Eight impenetrable particles of unequal masses

Point particles of masses 2, 4, 4, 1, 4, 4, 4 and 4 keep that order in a hard box of length 1. H = −Σ(1/mᵢ)∂ᵢ², and ψ vanishes at every contact, so this is a billiard in an 8-simplex. Bound its ground energy E, in units of π².

Bounds are rounded outwards (lower ones down, upper ones up). Percentages come from the printed bounds.

Equal masses m are free fermions with E = 204/m, and adding mass lowers E, so 51 ≤ E ≤ 204.

Let s₀, …, s₈ be the gaps. Their product φ is positive, and its local energy Hφ/φ, whose minimum is a lower bound (Barta), is 1/(s₀s₁) + 1/(2s₁s₂) + 1/(2s₂s₃) + 2/(s₃s₄) + 1/(2s₄s₅) + 1/(2s₅s₆) + 1/(2s₆s₇) + 1/(2s₇s₈). Apply AM–GM with the weights (7, 4, 3, 8, 3, 4, 4, 5)/38. The resulting monomial is least at s = (7, 11, 7, 11, 11, 7, 8, 9, 5)/76, so π²E ≥ 8×38³/(5⁵·7²¹·8¹⁶·9⁹·11³³·12⁶·14⁷·16¹²·20⁵)^(1/38), or E ≥ 44.21.

Dropping the kinetic energy of every (k + 1)-th particle turns it into a wall that may stand anywhere. A block between walls costs e/length², and by Hölder the blocks together cost at least (Σ∛e)³. Unequal blocks are triangles and tetrahedra, certified by finite elements. Their e and all cube roots are rounded down.

k | frozen particles | blocks' masses and e | cost
1 | 1, 3, 5, 7 | (4) 1/4; (1) 1; (4) 1/4; (4) 1/4 | (0.629 + 1 + 0.629 + 0.629)³ ≥ 24.06
1 | 2, 4, 6, 8 | (2) 1/2; (4) 1/4; (4) 1/4; (4) 1/4 | (0.793 + 0.629 + 0.629 + 0.629)³ ≥ 19.24
2 | 1, 4, 7 | (4, 4) 5/4; (4, 4) 5/4; (4) 1/4 | (1.077 + 1.077 + 0.629)³ ≥ 21.55
2 | 2, 5, 8 | (2) 1/2; (4, 1) 2.812; (4, 4) 5/4 | (0.793 + 1.411 + 1.077)³ ≥ 35.31
2 | 3, 6 | (2, 4) 1.821; (1, 4) 2.812; (4, 4) 5/4 | (1.221 + 1.411 + 1.077)³ ≥ 51.02
3 | 1, 5 | (4, 4, 1) 6.327; (4, 4, 4) 7/2 | (1.849 + 1.518)³ ≥ 38.17
3 | 2, 6 | (2) 1/2; (4, 1, 4) 6.027; (4, 4) 5/4 | (0.793 + 1.819 + 1.077)³ ≥ 50.20
3 | 3, 7 | (2, 4) 1.821; (1, 4, 4) 6.327; (4) 1/4 | (1.221 + 1.849 + 0.629)³ ≥ 50.61
3 | 4, 8 | (2, 4, 4) 4.581; (4, 4, 4) 7/2 | (1.660 + 1.518)³ ≥ 32.09

Each particle moves in k of its k + 1 rows, so E ≥ 24.06 + 19.24 ≥ 43.30, E ≥ (21.55 + 35.31 + 51.02)/2 ≥ 53.94 and E ≥ (38.17 + 50.20 + 50.61 + 32.09)/3 ≥ 57.02. From above, try Πsᵃ, with a power a for each gap.

gap | adjacent Σ1/m | a | Σ(1/m)/(2a − 1) | mean s
s₀ | 1/2 | 5/4 | 1/3 | 3.5/33.5 = 0.104
s₁ | 1/2 + 1/4 = 3/4 | 3/2 | 3/8 | 4/33.5 = 0.119
s₂ | 1/4 + 1/4 = 1/2 | 5/4 | 1/3 | 3.5/33.5 = 0.104
s₃ | 1/4 + 1 = 5/4 | 7/4 | 1/2 | 4.5/33.5 = 0.134
s₄ | 1 + 1/4 = 5/4 | 7/4 | 1/2 | 4.5/33.5 = 0.134
s₅ | 1/4 + 1/4 = 1/2 | 5/4 | 1/3 | 3.5/33.5 = 0.104
s₆ | 1/4 + 1/4 = 1/2 | 5/4 | 1/3 | 3.5/33.5 = 0.104
s₇ | 1/4 + 1/4 = 1/2 | 5/4 | 1/3 | 3.5/33.5 = 0.104
s₈ | 1/4 | 1 | 1/4 | 3/33.5 = 0.090

With Σ(2a + 1) = 33.5 and the fourth column's sum, Dirichlet's integral gives π²E ≤ 32.5×31.5×(79/24)/4. A polynomial factor improves on it:

degree | terms | E ≤ | excess over 57.02 | time
0 | 1 | 85.36 | 50% | 6 ms
1 | 9 | 85.00 | 49% | 6 ms
2 | 45 | 77.49 | 36% | 9 ms
3 | 165 | 75.83 | 33% | 40 ms

So 57.02 ≤ E ≤ 75.83, where the lower bound is that of k = 3. The last trial state has the mean gaps (0.102, 0.118, 0.105, 0.141, 0.141, 0.105, 0.103, 0.102, 0.083).